Temple and Schur bounds for V₄ as a butterfly

Sites 1, 2 are V⁴⁺ (s = 1/2); sites 3, 4 are V³⁺ (s = 1). H = Σ J Sᵢ·Sⱼ over 5 bonds (model values, cm⁻¹):
J = 80 on 1–3
J = 60 on 1–4, 2–4
J = 50 on 2–3
J = 18 on 1–2
Bound E(S), the lowest energy of total spin S, and find the ground state's spin.

Bounds are rounded outwards (lower ones down, upper ones up), and the squared elements w and the terms of Schur's sum are rounded up. Errors and differences come from the printed numbers.

With S(…) summing spins, H is H₀ = 18 S₁·S₂ + 60 S(1,2)·S(3,4) plus V = 20 S₁·S₃ − 10 S₂·S₃. If S(1,2) and S(3,4) have spins a and b, H₀ has Kambe's levels ε = −21 a(a+1) − 30 b(b+1) + 30 S(S+1) − 13.5. Piece by piece,
  20 S₁·S₃ ≥ −20×(1/2)×(1 + 1) = −20
  −10 S₂·S₃ ≥ −10×(1/2)×1 = −5
So V ≥ −20 − 5 = −25.

By Weyl, a sector's nth level is at least its nth ε − 25; ρ is this bound for n = 2. Its first Kambe state has ⟨H⟩ = η ≥ E, where each bond of V adds J × projection factors × the dot product of the groups it joins. V's squared elements w to other states follow from 6j symbols, and only nonzero ones are listed. Temple gives E ≥ η − Σw/(ρ − η) if η < ρ. The Schur complement gives E ≥ L if L < ρ and Σ w/(ε − 25 − L) ≤ η − L.

S = 1, 4 multiplets: (a, b) = (1, 2) at ε = −175.5, (1, 1) at −55.5, (0, 1) at −13.5, (1, 0) at 4.5.
  η = −175.5 + 20×(1/2)×(1/2)×(−3) − 10×(1/2)×(1/2)×(−3) = −183, and ρ = −80.5.
  To (1, 1) at −55.5: w = (20 − 10)²×5/48 < 10.417
  To (0, 1) at −13.5: w = (20 + 10)²×5/24 = 187.5
  Temple: E ≥ −183 − 197.917/102.5 ≥ −184.94.
  Schur: L = −184.39 works, as 10.417/103.89 + 187.5/145.89 ≤ 0.1003 + 1.2853 = 1.3856 ≤ 1.39.

S = 0, 2 multiplets: (a, b) = (1, 1) at ε = −115.5, (0, 0) at −13.5.
  η = −115.5 + 20×(1/2)×(1/2)×(−2) − 10×(1/2)×(1/2)×(−2) = −120.5, and ρ = −38.5.
  To (0, 0) at −13.5: w = (20 + 10)²×1/2 = 450
  Temple: E ≥ −120.5 − 450/82 ≥ −125.99.
  Schur: L = −125.67 works, as 450/87.17 ≤ 5.163 ≤ 5.17.

Diagonalization certifies −184.14770 ≤ E(1) ≤ −184.14769. Errors from that upper end, relative to η − E ≈ −183 + 184.14769 = 1.14769, with Schur and Ritz keeping the lowest Kambe states exactly:
  Weyl: ≥ −200.5 (1425%)
  Temple: ≥ −184.94 (69%)
  1 state: ≥ −184.39 (21%), ≤ −183 (100%)
  2 states: ≥ −184.33 (16%), ≤ −183.08 (93%)
  3 states: ≥ −184.14830 (0.053%), ≤ −184.1437 (0.35%)
Second-order perturbation theory, −183 − 10.417/120 − 187.5/162 ≈ −184.244, is too low by 8.4% of η − E.

For other spins Weyl gives E(2) ≥ −80.5 from (1, 2), E(3) ≥ 99.5 from (1, 2). So S = 1 is lowest, by between −125.67 + 184.14769 = 58.47769 and −120.5 + 184.1477 = 63.6477 cm⁻¹.